Replacing the long-range repulsion in a 12-dot piece of the triangular lattice by a short-range lower bound

The dots, with one orbital each, lie on a triangular grid:

 1   2
   3   4   5   6
     7   8   9  10
              11  12

The 21 nearest-neighbour bonds are 1–2–3–4–5–6, 7–8–9–10–11–12, 1–3, 2–4, 3–7, 4–7, 4–8, 5–8, 5–9, 6–9, 6–10, 9–11 and 10–12. The Hamiltonian is H = −t Σ hᵢⱼ + U Σ nᵢ↑nᵢ↓ + Σ Vᵢⱼnᵢnⱼ, where hᵢⱼ = Σσ (c†ᵢσ cⱼσ + h.c.) hops along a bond. Here t = 1 and U = 20, so energies are in units of t. The last sum has each pair of dots once. At r spacings apart, Vᵢⱼ is 8/r rounded to 0.01.

E₀ is the lowest energy of this finite extended Hubbard model with four electrons. How much of the repulsion can a short-range model keep, while staying below it as an operator?

Bounds are rounded outwards (lower ones down, upper ones up), and the uniform repulsion W is rounded down. Errors come from the printed numbers.

Up to one-body terms the repulsion is ½Σᵢⱼ Vᵢⱼnᵢnⱼ, with Vᵢᵢ = U. Its rows for inequivalent dots are:
dot 1: 20.00, 8.00, 8.00, 4.62, 3.02, 2.22, 4.00, 3.02, 2.31, 1.84, 1.84, 1.54
dot 2: 8.00, 20.00, 8.00, 8.00, 4.62, 3.02, 4.62, 4.00, 3.02, 2.31, 2.22, 1.84
dot 3: 8.00, 8.00, 20.00, 8.00, 4.00, 2.67, 8.00, 4.62, 3.02, 2.22, 2.31, 1.84
dot 4: 4.62, 8.00, 8.00, 20.00, 8.00, 4.00, 8.00, 8.00, 4.62, 3.02, 3.02, 2.31
dot 5: 3.02, 4.62, 4.00, 8.00, 20.00, 8.00, 4.62, 8.00, 8.00, 4.62, 4.00, 3.02
dot 6: 2.22, 3.02, 2.67, 4.00, 8.00, 20.00, 3.02, 4.62, 8.00, 8.00, 4.62, 4.00

Put xᵢ = nᵢ − ρᵢ, with ρ = (0.72, 0.21, 0.2, 0.23, 0.15, 0.49, 0.49, 0.15, 0.23, 0.2, 0.21, 0.72) rounded from the symmetry-averaged density of H's numerical ground state and adjusted so that Σxᵢ = 0; all eigenvalues below are on such neutral vectors. If V − W is positive semidefinite on them, dropping ½x·(V − W)x can only lower the energy. This is Onsager's argument, and it leaves the repulsion W and a one-body potential. The simpler model's ground state, tried in the full H, also gives an upper bound. A uniform on-site W can be as large as V's least eigenvalue, 8.821, whose charge pattern is (0.19, −0.18, −0.27, 0.49, −0.33, 0.09, 0.09, −0.33, 0.49, −0.27, −0.18, 0.19). With W = 8.82, the dropped term's mean in H's numerical ground state is spread over V's eigenvectors as follows.

eigenvalue v | ⟨x²⟩ along it | ½(v − 8.82)⟨x²⟩
8.821 | 0.2305 | 0.0001
9.250 | 0.2877 | 0.062
9.991 | 0.2790 | 0.163
10.353 | 0.2748 | 0.211
11.217 | 0.1646 | 0.197
12.297 | 0.2795 | 0.486
14.145 | 0.2227 | 0.593
14.222 | 0.2160 | 0.583
18.651 | 0.1209 | 0.594
23.194 | 0.0748 | 0.538
35.126 | 0.0230 | 0.303

A small semidefinite program then chooses, for each of three ranges, a W that is positive semidefinite on neutral vectors and makes that mean nearly least, and V − W ⪰ 0 is checked exactly after rounding. The table has one entry of each symmetry class where some W isn't 0.

dot or pair | V | W on-site | W up to one bond | W up to two bonds
1 | 20.00 | 11.98 | 16.46 | 18.15
2 | 20.00 | 9.57 | 14.82 | 16.72
3 | 20.00 | 8.23 | 14.62 | 17.56
4 | 20.00 | 7.89 | 12.46 | 15.99
5 | 20.00 | 7.20 | 12.25 | 15.11
6 | 20.00 | 11.05 | 13.95 | 16.87
1–2 | 8.00 | 0 | 3.94 | 5.61
1–3 | 8.00 | 0 | 3.81 | 6.05
2–3 | 8.00 | 0 | 3.22 | 5.39
2–4 | 8.00 | 0 | 2.34 | 4.69
3–4 | 8.00 | 0 | 2.00 | 4.98
3–7 | 8.00 | 0 | 2.60 | 5.41
4–5 | 8.00 | 0 | 1.85 | 3.62
4–7 | 8.00 | 0 | 1.57 | 4.59
4–8 | 8.00 | 0 | 1.58 | 3.62
5–6 | 8.00 | 0 | 2.17 | 4.03
5–8 | 8.00 | 0 | 1.62 | 3.12
1–4 | 4.62 | 0 | 0 | 2.13
1–7 | 4.00 | 0 | 0 | 1.96
2–5 | 4.62 | 0 | 0 | 0.88
2–7 | 4.62 | 0 | 0 | 1.93
2–8 | 4.00 | 0 | 0 | 0.26
3–5 | 4.00 | 0 | 0 | 0.45
3–8 | 4.62 | 0 | 0 | 1.08
4–6 | 4.00 | 0 | 0 | 0.49
4–9 | 4.62 | 0 | 0 | 0.77
5–7 | 4.62 | 0 | 0 | 0.65

Each interacting model's energy is certified by Cholesky factorization in every spin sector, in about 2.1 s. The best determinant found, which breaks spin symmetry with |n↑ − n↓| up to 0.80, gives 12.331, which is 0.458 above the last row's upper bound. Errors are measured from that bound, as shares of this correlation energy.

W | largest eigenvalue of V − W | dropped term's mean in H's state | Σ⟨nᵢ↑nᵢ↓⟩ in the simpler model | E₀ ≥ | E₀ ≤ | lower bound's error
none (Hartree) | 35.13 | 13.315 | 0.44 | −10.259 | 21.968 | 4832%
uniform on-site | 26.31 | 3.730 | 0.06 | 7.007 | 13.491 | 1062%
on-site | 25.60 | 2.885 | 0.05 | 8.000 | 13.305 | 846%
up to one bond | 12.36 | 0.648 | 0.02 | 11.134 | 11.990 | 161%
up to two bonds | 1.62 | 0.181 | 0.02 | 11.686 | 11.878 | 41%
all of V | 0.00 | 0.000 | 0.02 | 11.872 | 11.873 | –

A lower bound loses the dropped mean plus whatever the simpler model gains by relaxing: in the row “on-site”, 2.885 + 0.988 = 3.873. Cutting V off in the fluctuations x, while keeping the one-body potential, isn't safe. Taking U alone or U and the bonds' Vᵢⱼ as W leaves least eigenvalues of −11.18 and −12.42 in V − W, and gives energies of about 18.310 and 11.479, the first of which is above E₀.